Two-electron density-matrix bounds for carbonyl fluoride (COF₂), (10e, 9o)

The model geometry is planar C2v, with these bond lengths in Å: each C–F 1.32; C–O 1.16. Angle: F1–C–F2 107°. H is the Coulomb Hamiltonian of 10 electrons in the 9 natural orbitals of a ¹A₁ CASSCF/def2-SVP solution, with 11 inner orbitals (6 a₁, 1 a₂, 4 b₂) kept full. This finite model is defined by its integrals in double precision, and its lower bounds say nothing about the continuum.

Orbitals (C2v labels; main atomic weights):
1 (b₁): π(C–F); F 2p 89%, C 2p 9%
2 (a₁): σ(C–F, C–O); O 2p 43%, C 2s 29%
3 (a₁): σ(C–F, C–O); F 2p 46%, C 2p 27%
4 (b₂): σ(C–F); F 2p 74%, C 2p 21%
5 (b₁): π(C–O); O 2p 68%, C 2p 29%
6 (b₁): π*(C–O); C 2p 58%, O 2p 30%
7 (a₁): σ*(C–F, C–O); C 2s 55%, F 2p 22%
8 (b₂): σ*(C–F); C 2p 50%, F 2p 17%, non-valence 19%
9 (a₁): σ*(C–O); C 2p 43%, O 2p 17%, non-valence 16%

The determinant Φ with occupations |222220000⟩ lies at −311.3626 hartree. E is H's lowest singlet eigenvalue, in millihartree (mEh) from there, and −E will be called the correlation energy. How closely does each positivity condition bound E, and what does it forbid?

Energy bounds are rounded outwards (lower ones down, upper ones up). The gaps and percentages that follow come from the printed numbers, and are rounded down where marked ≥.

⟨H⟩ is linear in the one- and two-electron density matrices (the moments), so its minimum under conditions that every state obeys is a lower bound, here certified in interval arithmetic. The minimizing moments are called the optimum. With annihilators a, occupations n = a†a and their total N, ⟨B†B⟩ ≥ 0 for any linear combination B of monomials aa (D), a†a† (Q) or a†a (G). For aaa (T1) or a†aa (T2), the three-electron terms cancel in ⟨B†B + BB†⟩ ≥ 0. The moments are spin-invariant, and obey the sum rules ⟨X(N − 10)⟩ = ⟨XS_z⟩ = 0 for X = 1 or a†a. So the 10 electrons form 15 singlet and 30 triplet pairs, and the 8 holes 10 and 18. The 534 distinct moments fill blocks of these sizes.
operators | A₁ | A₂ | B₁ | B₂
D, Q, spin 0 | 19 | 6 | 12 | 8
D, Q, spin 1 | 10 | 6 | 12 | 8
G, spin 0 | 29 | 12 | 24 | 16
G, spin 1 | 29 | 12 | 24 | 16
T1, spin 1/2 | 72 | 48 | 68 | 52
T1, spin 3/2 | 20 | 24 | 22 | 18
T2, spin 1/2 | 220 | 144 | 207 | 158
T2, spin 3/2 | 92 | 72 | 90 | 70

H couples Φ by V = 178 mEh to a function with occupations |222202000⟩ that lies Δ = 1077 above it, so those two alone reach about Δ/2 − √(V² + Δ²/4) = −29. Full CI (1,408 ¹A₁ functions) gives a state Ψ with the leading weights |222220000⟩ 0.944, |222202000⟩ 0.019, |221120110⟩ 0.0048, |221211001⟩ 0.0034, |212211100⟩ 0.0030, |212211001⟩ 0.0030 and occupations 1.996, 1.984, 1.979, 1.978, 1.950, 0.054, 0.028, 0.016, 0.016. Ψ proves E ≤ −122.301 and is numerically exact, so a lower bound's gap to that is its own slack. Among cheaper upper bounds, CISD (73 functions) gives −117.0, CISDT (289 functions) gives −118.0 and CISDTQ (737 functions) gives −122.206.

In the ladder, Pauli caps each spin orbital at one electron. An eigenvalue is the least value of a condition's mean square over B with coefficients of norm 1, and the last column has those below −10⁻⁵ of the next two conditions, at each optimum.
conditions | E ≥ | gap | gap over −E | seconds | eigenvalues
D | −7698 | 7575.699 | 6194% | 0.2 | Q −4.0, G −20
D+Pauli | −6254 | 6131.699 | 5014% | 0.1 | Q −1.0, G −8.0
DQ | −455 | 332.699 | 272% | 0.2 | G −0.78, T1 −0.12
DG | −137.91 | 15.609 | 13% | 0.2 | Q −0.029, T1 −0.025
DQG | −133.04 | 10.739 | 8.8% | 0.3 | T1 −0.0043, T2 −0.0070
DQG+T1 | −125.74 | 3.439 | 2.8% | 0.7 | T2 −0.0015
DQG+T2 | −122.606 | 0.305 | 0.25% | 4.6 | –
DQG+T1+T2 | −122.606 | 0.305 | 0.25% | 5.5 | –

D alone lets orbital 3 [σ(C–F, C–O)] hold 4.72 electrons, and Pauli closes 19% of the D gap.

The D+Pauli optimum violates Q, for example on orbital 1 [π(C–F)]. For B = a†₁↑a†₁↓, B†B = (1−n₁↑)(1−n₁↓) = 1 − n₁↑ − n₁↓ + n₁↑n₁↓ has the rounded mean 0.000 in Ψ, but −0.951 in that optimum. In all, Q closes 95% of the D+Pauli gap. Imposing this inequality alone gives E ≥ −5972, or 4.9% of the gain from Q.

The DQ optimum violates G, for example on orbitals 3 [σ(C–F, C–O)], 5 [π(C–O)], 6 [π*(C–O)] and 9 [σ*(C–O)]. Take B₁ = a†₆↑a₅↑, B₂ = a†₅↓a₆↓ and B₃ = a†₃↑a₉↑.
rounded mean of | Ψ | DQ
B₁†B₁ = n₅↑(1−n₆↑) = n₅↑ − n₅↑n₆↑ | 0.972 | 0.932
B₂†B₂ = (1−n₅↓)n₆↓ = n₆↓ − n₅↓n₆↓ | 0.024 | 0.045
B₃†B₃ = (1−n₃↑)n₉↑ = n₉↑ − n₃↑n₉↑ | 0.004 | 0.036
B₁†B₂ = a†₅↑a₆↑a†₅↓a₆↓ = a†₅↑a†₅↓a₆↓a₆↑ | −0.136 | −0.234
B₁†B₃ = a†₅↑a₆↑a†₃↑a₉↑ = −a†₃↑a†₅↑a₉↑a₆↑ | 0.024 | 0.188
B₂†B₃ = a†₆↓a₅↓a†₃↑a₉↑ = −a†₃↑a†₆↓a₉↑a₅↓ | −0.005 | 0.002
For B = B₁ + 2B₂ − 2B₃, the last column gives ⟨B†B⟩ = 0.932 + 4×0.045 + 4×0.036 − 4×0.234 − 4×0.188 − 8×0.002 = −0.448, against 0.484 in Ψ. In all, G closes 97% of the DQ gap. Imposing this 3×3 block alone gives E ≥ −443, or 3.7% of the gain from G. All of G on these 4 orbitals gives E ≥ −417, or 12% of that gain.

The DG optimum violates Q, for example on orbitals 4 [σ(C–F)], 5 [π(C–O)] and 6 [π*(C–O)]. Take B₁ = a†₆↑a†₆↓, B₂ = a†₅↑a†₅↓ and B₃ = a†₄↑a†₄↓.
rounded mean of | Ψ | DG
B₁†B₁ = (1−n₆↑)(1−n₆↓) = 1 − n₆↑ − n₆↓ + n₆↑n₆↓ | 0.966 | 0.967
B₂†B₂ = (1−n₅↑)(1−n₅↓) = 1 − n₅↑ − n₅↓ + n₅↑n₅↓ | 0.020 | 0.020
B₃†B₃ = (1−n₄↑)(1−n₄↓) = 1 − n₄↑ − n₄↓ + n₄↑n₄↓ | 0.006 | 0.005
B₁†B₂ = a₆↓a₆↑a†₅↑a†₅↓ = a†₅↑a†₅↓a₆↓a₆↑ | −0.136 | −0.143
B₁†B₃ = a₆↓a₆↑a†₄↑a†₄↓ = a†₄↑a†₄↓a₆↓a₆↑ | −0.001 | −0.008
B₂†B₃ = a₅↓a₅↑a†₄↑a†₄↓ = a†₄↑a†₄↓a₅↓a₅↑ | 0.000 | −0.015
For B = B₁ + 5B₂ + 4B₃, the last column gives ⟨B†B⟩ = 0.967 + 25×0.020 + 16×0.005 − 10×0.143 − 8×0.008 − 40×0.015 = −0.547, against 0.194 in Ψ. In all, Q closes 31% of the DG gap. Imposing this 3×3 block alone gives E ≥ −137.86, or 1.0% of the gain from Q. All of Q on these 3 orbitals gives E ≥ −137.85, or 1.2% of that gain.

The DQG optimum violates T1, for example on orbitals 3 [σ(C–F, C–O)], 4 [σ(C–F)], 7 [σ*(C–F, C–O)], 8 [σ*(C–F)] and 9 [σ*(C–O)]. Take B₁ = a₉↑a₈↑a₄↑ and B₂ = a₉↑a₇↑a₃↑ (braces are anticommutators).
rounded mean of | Ψ | DQG
{B₁†, B₁} = n₄↑n₈↑n₉↑ + (1−n₄↑)(1−n₈↑)(1−n₉↑) = 1 − n₄↑ − n₈↑ − n₉↑ + n₄↑n₈↑ + n₄↑n₉↑ + n₈↑n₉↑ | 0.0049 | 0.0068
{B₂†, B₂} = n₃↑n₇↑n₉↑ + (1−n₃↑)(1−n₇↑)(1−n₉↑) | 0.0020 | −0.0002
{B₁†, B₂} = [n₉↑ + (1−n₉↑)]a†₄↑a†₈↑a₇↑a₃↑ = a†₄↑a†₈↑a₇↑a₃↑ | 0.0030 | 0.0032
The last column's −0.0002 for B₂ is already impossible, and the cross term makes it worse. For B = B₁ − 2B₂, ⟨B†B + BB†⟩ = 0.0068 − 4×0.0002 − 4×0.0032 = −0.0068, against 0.0009 in Ψ. In all, T1 closes 68% of the DQG gap. Imposing this 2×2 block alone gives E ≥ −132.90, or 1.9% of the gain from T1. All of T1 on these 5 orbitals gives E ≥ −132.63, or 5.6% of that gain.

The DQG optimum violates T2, for example on orbitals 2 [σ(C–F, C–O)], 5 [π(C–O)] and 8 [σ*(C–F)]. For B = a†₅↓a₈↓a₂↑, {B†, B} = n₂↑(1−n₅↓)n₈↓ + (1−n₂↑)n₅↓(1−n₈↓) = n₅↓ − n₂↑n₅↓ + n₂↑n₈↓ − n₅↓n₈↓ has the mean 0.0046 in Ψ, but −0.0013 in that optimum. In all, T2 closes 97% of the DQG gap. Imposing this inequality alone gives E ≥ −133.02, or 0.2% of the gain from T2. All of T2 on these 3 orbitals gives E ≥ −132.97, or 0.7% of that gain.

T2 closes 91% of the DQG+T1 gap. Its eigenvalue −0.0015 at that optimum belongs to B = 0.29 a†₃↓a₄↓a₄↑ + 0.27 a†₂↓a₄↓a₄↑ − 0.24 a†₆↑a₇↑a₅↑ + 0.22 a†₆↑a₇↑a₁↑ − 0.20 a†₆↓a₇↓a₅↑ + …

The optima's moments, here and above, are uncertified. In this selection, n with no arrow counts both spins, and S is an orbital's spin.
rounded mean of | Ψ | DQG+T1+T2 | DQG+T1 | DQG | DQ
n₁ | 1.996 | 1.996 | 1.995 | 1.995 | 1.949
n₂ | 1.984 | 1.983 | 1.983 | 1.980 | 1.923
n₃ | 1.979 | 1.979 | 1.978 | 1.977 | 1.919
n₄ | 1.978 | 1.978 | 1.977 | 1.976 | 1.928
n₅ | 1.950 | 1.950 | 1.948 | 1.945 | 1.910
n₆ | 0.054 | 0.054 | 0.056 | 0.059 | 0.136
n₇ | 0.028 | 0.028 | 0.031 | 0.031 | 0.087
n₈ | 0.016 | 0.016 | 0.017 | 0.019 | 0.071
n₉ | 0.016 | 0.016 | 0.016 | 0.017 | 0.077
a†₆↑a†₆↓a₅↓a₅↑ | −0.136 | −0.136 | −0.138 | −0.139 | −0.234
a†₇↑a†₇↓a₄↓a₄↑ | −0.054 | −0.054 | −0.059 | −0.063 | −0.061
a†₈↑a†₈↓a₄↓a₄↑ | −0.047 | −0.047 | −0.046 | −0.053 | −0.187
S₅·S₆ | −0.006 | −0.006 | −0.006 | −0.005 | 0.000
S₇·S₈ | −0.005 | −0.005 | −0.005 | −0.005 | 0.008

So −122.606 ≤ E ≤ −122.301. CISD provably holds at least 117.0/133.04 ≥ 87.9% of the correlation energy by DQG, and 117.0/122.606 ≥ 95.4% by DQG+T1+T2.